Moments of a positive wave function for a sextic potential in three dimensions

(a) A particle in three dimensions has H = −∇² + V with V = r⁶ + r⁴ − 2r² (ħ²/2m = 1). E₀ is its lowest energy with angular momentum ℓ = 1. Enclose E₀ by the method of Handy and Bessis, with no trial state.
(b) As in (a), with ℓ = 2.

Bounds are rounded outwards (lower ones down, upper ones up). Gaps and percentages come from the rounded numbers as printed.

(a) Writing ψ = rYf(r), with Y a spherical harmonic, makes f a radial function in 5 dimensions, with ∇²f = f″ + 4f′/r and weight r⁴.

The lowest eigenfunction f is positive, so μₙ = (r²ⁿ e^(−r⁴/4 − r²/4), f) are moments of a positive measure; set μ₀ = 1. Moving H onto the test function gives Eμₙ = (H(r²ⁿ e^(−r⁴/4 − r²/4)), f), which fixes each next moment.

Eμ₀ = 5μ₀/2 + 19μ₁/4 gives μ₁ = (4E − 10)/19. Now μ₁ ≥ 0, that is E ≥ 2.5.

Eμ₁ = −10μ₀ + 9μ₁/2 + 35μ₂/4 gives μ₂ = (16E² − 112E + 940)/665. By Cauchy–Schwarz, μ₀μ₂ − μ₁² ≥ 0, that is −32E² + 84E + 1795 ≥ 0. Its real zeros are near −6.29 and 8.916. It is negative for E ≥ 9, so E₀ < 9.

Eμ₂ = −28μ₁ + 13μ₂/2 + 51μ₃/4 gives μ₃ = (64E³ − 864E² + 22352E − 63640)/33915. By Cauchy–Schwarz, μ₁μ₃ − μ₂² ≥ 0, that is −128E⁴ + 1232E³ + 39308E² − 187320E − 712175 ≥ 0. Its real zeros are near −15.2, −2.56, 6.9512 and 20.5. It is negative on [2.5, 6.95], so E₀ > 6.95.

So 6.95 ≤ E₀ ≤ 9.00, a gap of 24% of the height above the bottom of the well (8.40). Numerically (uncertified) E₀ ≈ 7.764. On the same scale the lower bounds 2.50 and 6.95 miss it by 63% and 9.7%, and the upper by 15%.

(b) Writing ψ = r²Yf(r), with Y a spherical harmonic, makes f a radial function in 7 dimensions, with ∇²f = f″ + 6f′/r and weight r⁶.

Eμ₀ = 7μ₀/2 + 27μ₁/4 gives μ₁ = (4E − 14)/27. Now μ₁ ≥ 0, that is E ≥ 3.5.

Eμ₁ = −14μ₀ + 11μ₁/2 + 43μ₂/4 gives μ₂ = (16E² − 144E + 1820)/1161. By Cauchy–Schwarz, μ₀μ₂ − μ₁² ≥ 0, that is −32E² + 116E + 5089 ≥ 0. Its real zeros are near −10.9 and 14.553. It is negative for E ≥ 14.6, so E₀ < 14.6.

Eμ₂ = −36μ₁ + 15μ₂/2 + 59μ₃/4 gives μ₃ = (64E³ − 1056E² + 36368E − 141288)/68499. By Cauchy–Schwarz, μ₁μ₃ − μ₂² ≥ 0, that is −128E⁴ + 1616E³ + 69732E² − 477176E − 3449257 ≥ 0. Its real zeros are near −20.2, −4.59, 10.983 and 26.4. It is negative on [3.5, 10.9], so E₀ > 10.9.

So 10.9 ≤ E₀ ≤ 14.6, a gap of 28% of the height above the bottom of the well (13.4). Numerically (uncertified) E₀ ≈ 12.73. On the same scale the lower bounds 3.5 and 10.9 miss it by 69% and 14%, and the upper by 14%.